Local energies of the ANNNI chain

Each site n ∈ ℤ has a spin ½, with Pauli matrices Xₙ, Yₙ, Zₙ, and

H = Σₙ [−ZₙZₙ₊₁ + ZₙZₙ₊₂ − Xₙ].

Bound the ground-state energy per site, e, by Barta's inequality with Jastrow functions.

Bounds are rounded outwards (lower ones down, upper ones and ⟨H⟩ up), but a fraction's decimal after ≈ is rounded to the nearest. Gaps come from the printed bounds.

No off-diagonal element in the z basis is positive. The ground state is then nonnegative, so for any ψ > 0, e is an average of the local energy Hψ/ψ per site over configurations, and at least its minimum.

For ψ = 1 the local energy is −1 on the repeated pattern ↑, 1 on ↑↓ and −2 on ↑↑↓↓, and a search of all patterns finds nothing lower than −2.

For ψ = Πₙ u^((1/2) ZₙZₙ₊₁) v^((1/2) ZₙZₙ₊₂), lowering Zₙ multiplies ψ by u^(−Zₙ₋₁ − Zₙ₊₁) v^(−Zₙ₋₂ − Zₙ₊₂) (with the values before the move).

pattern | local energy | at u = 5/4, v = 11/16
↑ | −u⁻²v⁻² | −1.3540
↑↓ | 2 − u²v⁻² | −1.3058
↑↑↓ | −2/3 − (1/3)u²v² | −0.9128
↑↑↑↓ | −0.25(u⁻²v² + u²v²) − 0.5v⁻² | −1.3181
↑↑↓↓ | −1 − v² | −1.4727

Each piece of the local energy depends on at most five consecutive spins, so a configuration is a path through overlapping words, and the lowest is a cycle. The table shows a few, including the lowest from a search of them all, the pattern ↑↑↓↓, so e ≥ −377/256 ≈ −1.4727.

For ψ = Πₙ u^((1/2) ZₙZₙ₊₁) v^((1/2) ZₙZₙ₊₂) w^((1/2) ZₙZₙ₊₃) t^((1/2) ZₙZₙ₊₄), lowering Zₙ multiplies ψ by u^(−Zₙ₋₁ − Zₙ₊₁) v^(−Zₙ₋₂ − Zₙ₊₂) w^(−Zₙ₋₃ − Zₙ₊₃) t^(−Zₙ₋₄ − Zₙ₊₄).

pattern | local energy | at u = 9/7, v = 17/25, w = 23/25, t = 25/23
↑ | −u⁻²v⁻²w⁻²t⁻² | −1.3083
↑↓ | 2 − u²v⁻²w²t⁻² | −0.5611
↑↑↓ | −(2/3)w⁻² − (1/3)u²v²w⁻²t² | −1.1433
↑↑↑↓ | −0.25(u⁻²v²w⁻²t⁻² + u²v²w²t⁻²) − 0.5v⁻²t⁻² | −1.1221
↑↑↓↓ | −1 − v²t⁻² | −1.3914
↑↑↑↓↓ | −1.2 − 0.2u⁻²v²w²t⁻² − 0.4v²w² | −1.3966
↑↓↑↓↓ | 0.4 − 0.2u²v⁻²w⁻²t² − 0.4u²t² | −1.3793
↑↓↓↓↓ | −0.4(u⁻²t⁻² + v⁻²w⁻²) − 0.2u²v²w²t² | −1.3797
↑↑↑↓↓↑↑↓↓↓↑↑↓↓ | −8/7 − (1/7)u⁻²v²w²t⁻² − (2/7)(v² + v²w²t⁻²) | −1.39824

With words of nine spins, the search finds no cycle below the pattern ↑↑↑↓↓↑↑↓↓↓↑↑↓↓, so e ≥ −1.3983.

A matrix-product state of bond dimension 32 gives e ≤ −1.337. Each row below optimizes one factor for every product of z components of its type and of even degree. The factors printed above were simplified, so a row of the same type can do better. A gap is the distance to −1.337 as a fraction of |e| ≈ 1.337.

products | factors | e ≥ | gap | some lowest patterns | ⟨H⟩ in ψ | time
pairs, distance ≤ 1 | 1 | −2 | 50% | ↑↑↓↓ | −0.99999 | 0.01 s
pairs, distance ≤ 2 | 2 | −1.448 | 8.3% | ↑, ↑↓, ↑↑↓↓ | −1.302 | 0.01 s
pairs, distance ≤ 3 | 3 | −1.448 | 8.3% | ↑, ↑↓, ↑↑↓↓ | −1.297 | 0.01 s
pairs, distance ≤ 4 | 4 | −1.394 | 4.3% | ↑↑↑↓↓, ↑↑↓↓↓, ↑↓↑↓↓ | −1.326 | 0.02 s
pairs, distance ≤ 5 | 5 | −1.381 | 3.3% | ↑↑↓↓, ↑↓↑↓↓, ↑↑↓↓↑↑↓↓↓ | −1.3299 | 0.03 s
pairs, distance ≤ 6 | 6 | −1.379 | 3.1% | ↑↓, ↑↑↓↓↑↑↓↓↓, ↑↑↑↑↑↑↑↓↓↓↓ | not computed | 0.08 s
degree ≤ 4, distance ≤ 5 | 15 | −1.370 | 2.5% | ↑↓, ↑↑↓↓↑↑↓↓↓, ↑↑↑↓↑↓↓↓↓↓↑↓ | −1.3339 | 0.1 s
degree ≤ 4, distance ≤ 6 | 26 | −1.370 | 2.5% | ↑↓ | not computed | 0.4 s

So local energies and that state give −1.370 ≤ e ≤ −1.337. The lower bound comes from the optimized factors of the row “degree ≤ 4, distance ≤ 5”, by a separate certificate that is not printed. For comparison, locally translation-invariant density matrices on six spins give e ≥ −1.370 (0.1 s).